Proving the ground-state spin of a seven-site cluster with 11 bonds as a site energy varies

The seven sites have one orbital each, and the 11 bonds are 1–2–…–7, 1–3, 1–6, 1–7, 2–4 and 5–7. The Hamiltonian is H = −t Σ hᵢⱼ + U Σ nᵢ↑nᵢ↓, where hᵢⱼ = Σσ (c†ᵢσ cⱼσ + h.c.) hops along a bond. Here t = 1 and U = 4, so energies are in units of t.

Let H(λ) be this Hamiltonian with the energy of site 1 lowered by λ. E(S) is the finite model's lowest energy with four electrons and total spin S. Which spin is lowest at each point of 2 ≤ λ ≤ 5?

Lower bounds are rounded down, intervals where the spin is proved are rounded inwards, and those that contain a crossing outwards. Percentages come from the printed intervals.

Values on a grid prove nothing in between, but each E is a minimum of functions linear in λ, and so is concave. It therefore lies above the chord through any two lower bounds, between their points, and below the straight line ⟨H(λ)⟩ of any one trial state, whose slope is that state's occupation of the shifted sites, with a minus sign. The lower bounds below come from verified Cholesky factorizations (the numbers of multiplets are 196 for S = 0 and 210 for S = 1; 0.2 s in all), and the lines from the lowest state at each point, rounded upwards.

λ | E(0) ≥ | line above E(0) | E(1) ≥ | line above E(1) | other spins ≥
2 | −9.4358 | −7.8894 − 0.7731λ | −9.1864 | −7.253 − 0.9666λ | −5.9095
3.4 | −10.6790 | −7.2685 − 1.003λ | −10.6700 | −6.7459 − 1.1541λ | −7.1321
3.5 | −10.7802 | −7.2108 − 1.0197λ | −10.7861 | −6.6979 − 1.168λ | −7.2321
4 | −11.3114 | −6.888 − 1.1058λ | −11.3879 | −6.4295 − 1.2395λ | −7.7321
5 | −12.5105 | −6.0216 − 1.2977λ | −12.7020 | −5.7544 − 1.3894λ | −8.7321

The lines above E(0) from λ = 2 and 3.4 meet at λ ≈ 2.70074, at a height of −9.9773. The nearest rival chord, under E(1), is at −9.9290 there and clears both ends too, so S = 0 on that whole interval. Between λ = 3.4 and 3.5, the chord under E(1) minus the line −7.2685 − 1.003λ above E(0) goes from 0.0087 to −0.0071, which gives S = 0 from 3.4 up to 3.455. Between λ = 3.5 and 3.4, the chord under E(0) minus the line −6.6979 − 1.168λ above E(1) goes from 0.0057 to −0.0099, which gives S = 1 from 3.5 down to 3.464. The points were chosen one at a time, each near the middle of a long stretch that was still open. Using every interval's chords and the lines from its two ends, they decide this much:

point added | proved | share of the range left open
2 and 5 | S = 0 on (2, 2.62); S = 1 on (4.48, 5) | 62%
4 | S = 0 on (2, 2.76); S = 1 on (3.75, 5) | 33%
3.5 | S = 0 on (2, 3.36); S = 1 on (3.48, 5) | 4.0%
3.4 | S = 0 on (2, 3.455); S = 1 on (3.464, 5) | 0.30%

The singlet and the triplet cross somewhere in 3.455 ≤ λ ≤ 3.464. At λ = 3.5 their lines' slopes are −1.0197 and −1.168, so raising λ favours the triplet.